Quantum bond vibrations in an acyclic C₁₄H₁₆ skeleton

In a Su–Schrieffer–Heeger model without Coulomb terms, 14 π electrons in all, each of spin ½, move on 14 carbon atoms, bonded along 1–2–3–4–5–6–7–8–9, 3–14, 5–10–11–12, 10–13. The one-electron matrix h has −t on each of the 13 bonds, and each t is the coordinate of its own untruncated oscillator, with the potential (t − 1)²/κ and the quantum ω. In units of an unstrained bond's hopping, κ = 0.4 and ω = 0.1. Enclose the ground energy E, counted from the free oscillators' zero-point energy.

Bounds are rounded outwards (lower ones down, upper ones up), and both terms of a bond's energy are rounded so as to lower it. The tables' gaps come from the printed numbers.

At t = 1, det(x + h) = (x² − x − 1)(x² + x − 1)(x¹⁰ − 10x⁸ + 32x⁶ − 37x⁴ + 14x² − 1). The occupied Hückel levels are −2.207, −1.794, −1.618, −1.131, −0.736, −0.618, −0.304, which before rounding give −16.814. A Lewis structure that doubles 1–2, 3–14, 4–5, 6–7, 8–9, 10–13, 11–12, at t = 1.4, gives E ≤ −7·2.4 = −16.8.

At any geometry the electrons' energy is at least −tr|X|, with X = h − μ, and tr|X| ≤ tr(A + XA⁻¹X)/2 for every matrix A > 0. That is quadratic in the t's, so H lies above a set of softened harmonic oscillators. For μ = 0 and a diagonal A, each atom adds −A/2. A bond gains −ct², with c the mean of 1/A on its two atoms, and its ground energy is −c/(1 − κc) + (ω/2)(√(1 − κc) − 1).
A = 1.8, as in McClelland's bound, gives E ≥ −14·0.9 − 13(0.7143 + 0.006) = −21.9639. Better, take A = 1.3 on the five atoms with one bond, 1.8 on the six atoms with two bonds and 2.2 on the three atoms with three bonds:
three bonds of type 1–2: c = 155/234, 1 − κc = 86/117, energy −0.9012 − 0.0072
two bonds of type 1–3: c = 175/286, 1 − κc = 108/143, energy −0.8102 − 0.0066
two bonds of type 2–2: c = 5/9, 1 − κc = 7/9, energy −0.7143 − 0.006
five bonds of type 2–3: c = 50/99, 1 − κc = 79/99, energy −0.633 − 0.0054
one bond of type 3–3: c = 5/11, 1 − κc = 9/11, energy −0.5556 − 0.0048
So E ≥ −(5·1.3 + 6·1.8 + 3·2.2)/2 − 3·0.9084 − 2·0.8168 − 2·0.7203 − 5·0.6384 − 1·0.5604 = −21.5018.

From above, relaxing the bonds to t = 1 + κp, with p the bond order, moves the levels to −2.70, −2.22, −2.05, −1.48, −1.03, −0.89, −0.47, at an elastic cost of 2.459. From the unrounded levels, that determinant gives E ≤ −19.236, and mixing in states with one phonon and one electron–hole pair gives E ≤ −19.258 (20 ms). The unrounded levels' HOMO–LUMO gap goes from 0.607 to 0.945. The tables give upper minus lower bound relative to the upper bound's gain over Hückel, here 2.444. The choice A = |X|, with μ at the Fermi level, makes the inequality exact at one geometry. At the relaxed one its diagonal is 1.28, 1.69, 2.01, 1.49, 1.91, 1.60, 1.60, 1.73, 1.22, 1.97, 1.69, 1.27, 1.15, 1.10. The first two rows are worked above, and each later bound is a separate certificate with a full matrix A.
A | E ≥ | gap
a number | −21.9639 | 111%
by number of bonds | −21.5018 | 92%
|X| with every t ≈ 1.26 | −19.517 | 11%
|X| at the relaxed geometry | −19.356 | 4.0%
optimized (6 ms) | −19.355 | 4.0%

At the relaxed geometry the comparison potential touches the true one and is convex, so for classical nuclei that geometry is the global minimum (to 10⁻⁶ in energy). The optimized A leaves frequencies of 0.71, 0.74, 0.76, 0.77, 0.80, 0.81, 0.81, 0.85, 0.86, 0.87, 0.89, 0.90, 0.90 times ω. Against the determinant it loses 0.119, 0.94% of that in the potential's minimum and 99.06% in zero-point energy, while the phonon admixture gains 0.022. Uncertified:
bonds | Hückel p | relaxed t | mean t in the lower bound
1–2, 11–12 | 0.91 | 1.37 | 1.37
2–3 | 0.40 | 1.14 | 1.14
3–4 | 0.47 | 1.17 | 1.17
3–14 | 0.78 | 1.33 | 1.33
4–5 | 0.71 | 1.30 | 1.30
5–6 | 0.48 | 1.17 | 1.18
5–10 | 0.39 | 1.14 | 1.14
6–7 | 0.78 | 1.33 | 1.32
7–8 | 0.49 | 1.17 | 1.17
8–9 | 0.87 | 1.36 | 1.36
10–11 | 0.41 | 1.15 | 1.15
10–13 | 0.82 | 1.34 | 1.34

one change | range of relaxed t | E ≥, relaxed A | E ≥, optimized A | E ≤ | gap
ω = 0.03 | as above | −19.273 | −19.273 | −19.243 | 1.2%
ω = 0.3 | as above | −19.595 | −19.585 | −19.298 | 12%
ω = 0.5 | as above | −19.833 | −19.808 | −19.332 | 19%
ω = 1 | as above | −20.429 | −20.338 | −19.401 | 36%
κ = 0.1 | 1.04 to 1.09 | −17.448 | −17.448 | −17.419 | 4.8%
κ = 0.2 | 1.07 to 1.18 | −18.082 | −18.082 | −18.028 | 4.4%
κ = 0.3 | 1.11 to 1.28 | −18.718 | −18.718 | −18.641 | 4.2%
κ = 1.2 | 1.34 to 2.15 | −24.531 | −24.529 | −24.323 | 2.7%
κ = 1.5 | 1.40 to 2.44 | −26.506 | −26.503 | −26.272 | 2.4%